Heat-bath dynamics of the paths of a 3-state Markov chain

A doubly infinite sequence of the letters a, b, c is a stationary Markov chain, whose transition matrix is [[2,1,1], [2,1,1], [1,2,1]]/4. At rate 1 each site is redrawn given all the others. Bound the generator's gap Δ in equilibrium.

All bounds are rounded outwards (lower ones down, upper ones up). The percentage width comes from the printed bounds, as does the percentage after “at least”, which is rounded down.

Minus the generator is H = Σhᵢ, with projectors hᵢ = 1 − (conditional average over site i). In each context, with a dot for that site, the odds of a:b:c are
4:2:1 in a·a b·a
2:1:2 in a·b b·b
2:1:1 in a·c b·c
2:4:1 in c·a
1:2:2 in c·b
1:2:1 in c·c

Path coupling gives Δ ≥ κ if a one-site difference between two copies always heals faster, by κ, than it spreads. The difference heals at rate 1, and spreads at the total variation by which it shifts a neighbour's law. When the site beyond is a, b, c, that is:
difference | left | right | worst total
a/b | 9/35, 9/35, 9/35 | 0, 0, 0 | 9/35
a/c | 3/28, 3/28, 3/28 | 2/7, 1/5, 1/4 | 11/28
b/c | 3/20, 3/20, 3/20 | 2/7, 1/5, 1/4 | 61/140
So κ = 1 − 61/140 = 79/140.

H² is H plus anticommutators, and only nearby ones can be negative. They obey {hᵢ,hⱼ} ≥ −c(hᵢ + hⱼ), with c the largest canonical correlation below 1 between the two sites, given the rest. The leading cases, one for each nonzero value:
context | joint weights | c²
a··a | [[8,4,2], [4,2,1], [2,4,1]] | 18/245
a··b | [[4,2,4], [2,1,2], [1,2,2]] | 9/175
a··c | [[4,2,2], [2,1,1], [1,2,1]] | 9/140
So c ≤ 0.272: H² ≥ (1 − 2c)H gives Δ ≥ 0.456.

The transfer matrix on a, b, c is [[2,1,1], [2,1,1], [1,2,1]]/4. From x²(x − 1) = 0 its top eigenvalue is 1, with left vector (7, 5, 4) and right (1, 1, 1). So P(aa) = 7/32, P(ab) = 7/64, P(ac) = 7/64, P(ba) = 5/32, P(bb) = 5/64, P(bc) = 5/64, P(ca) = 1/16, P(cb) = 1/8, P(cc) = 1/16.

Upper bounds. A test function Σₓe^(ikx)uₓ gives Δ ≤ f/S, its Dirichlet form over its variance, per site. Below, [w] is 1 where the string w occurs and 0 elsewhere. For u = [b] − [c] at k = π, f sums probability × rate × |change|² over one direction of each move that contributes: a(b→a)a 7/128 × 4/7 × 1; a(b→a)b 7/256 × 2/5 × 1; a(b→a)c 7/256 × 1/2 × 1; a(c→a)a 7/256 × 4/7 × 1; a(c→a)b 7/128 × 2/5 × 1; a(c→a)c 7/256 × 1/2 × 1; a(c→b)a 7/256 × 2/7 × 4; a(c→b)b 7/128 × 1/5 × 4; a(c→b)c 7/256 × 1/4 × 4; b(b→a)a 5/128 × 4/7 × 1; b(b→a)b 5/256 × 2/5 × 1; b(b→a)c 5/256 × 1/2 × 1; b(c→a)a 5/256 × 4/7 × 1; b(c→a)b 5/128 × 2/5 × 1; b(c→a)c 5/256 × 1/2 × 1; b(c→b)a 5/256 × 2/7 × 4; b(c→b)b 5/128 × 1/5 × 4; b(c→b)c 5/256 × 1/4 × 4; c(b→a)a 1/16 × 2/7 × 1; c(b→a)b 1/32 × 1/5 × 1; c(b→a)c 1/32 × 1/4 × 1; c(c→a)a 1/64 × 2/7 × 1; c(c→a)b 1/32 × 1/5 × 1; c(c→a)c 1/64 × 1/4 × 1; c(c→b)a 1/64 × 4/7 × 4; c(c→b)b 1/32 × 2/5 × 4; c(c→b)c 1/64 × 1/2 × 4. S is the Fourier sum of the covariances at all distances. The best few distinct bounds from each length of string, with k the best multiple of π/2 or π/3 for each u:
u | mean | covariance at distance 0, 1, … | k | S | f | Δ ≤
[a] | 7/16 | 63/256, 7/256, 0 | 0 | 77/256 | 2061/8960 | 0.765
[b] | 5/16 | 55/256, −5/256, 0 | π | 65/256 | 257/1280 | 257/325
[a] − [c] | 3/16 | 167/256, 19/256, 0 | 0 | 205/256 | 781/1280 | 0.762
[b] − [c] | 1/16 | 143/256, −17/256, 0 | π | 177/256 | 4681/8960 | 0.756
[aa] | 7/32 | 175/1024, 63/1024, 7/1024 | 0 | 315/1024 | 2719/8960 | 0.987
[cb] | 1/8 | 7/64, −1/64, 0 | π | 9/64 | 361/2240 | 361/315
[aaa] | 7/64 | 399/4096, 175/4096, 63/4096 | 0 | 889/4096 | 0.269 | 1.24
[cba] | 1/16 | 15/256, −1/256, −1/256 | 2π/3 | 17/256 | 439/4480 | 878/595
Optimizing u on 2, 3, 4, 5 sites (6, 18, 54, 162 parameters, 0.2 s) gives Δ ≤ 0.74585, 0.745381, 0.745380, 0.745380.

Lower bounds. Let εₘ be the least nonzero level of m consecutive terms with the worst fixed boundary. Terms more than 1 apart commute, so their products are ≥ 0, and ‖h‖ ≤ 1. Squaring the block and adding its translates, as Knabe did, then gives Δ ≥ (mεₘ − 1)/(m − 1). Gosset and Mozgunov's weights j(m + 1 − j) on the terms give (35/32)(ε₅ − 1/7) at m = 5. A semidefinite program also finds a γ for which H² − γH splits into positive m-term pieces and positive distant products, so Δ ≥ γ.
m | largest matrix | εₘ ≥ | that boundary | Knabe | Gosset–Mozgunov | unknowns in the program | γ | seconds
2 | 9 | 0.7289 | a…a | 0.4578 | 0.4578 | 27 | 0.7402 | 0.04
3 | 27 | 0.7289 | a…a | 0.593 | 0.595 | 324 | 0.745376 | 0.1
4 | 81 | 0.7289 | a…a | 0.638 | 0.629 | – | not run | 0.02
5 | 243 | 0.7289 | a…a | 0.661 | 0.640 | – | not run | 0.3

So 0.745376 ≤ Δ ≤ 0.745380, a width of under 0.001% of the upper bound. The level ε₅ ≤ 0.7290, with ≈0, ≈0, ≈0, 50, 50% of its energy on successive terms (averaged over its degenerate states), lies at least 2.1% below Δ: the ends put it inside the bulk gap.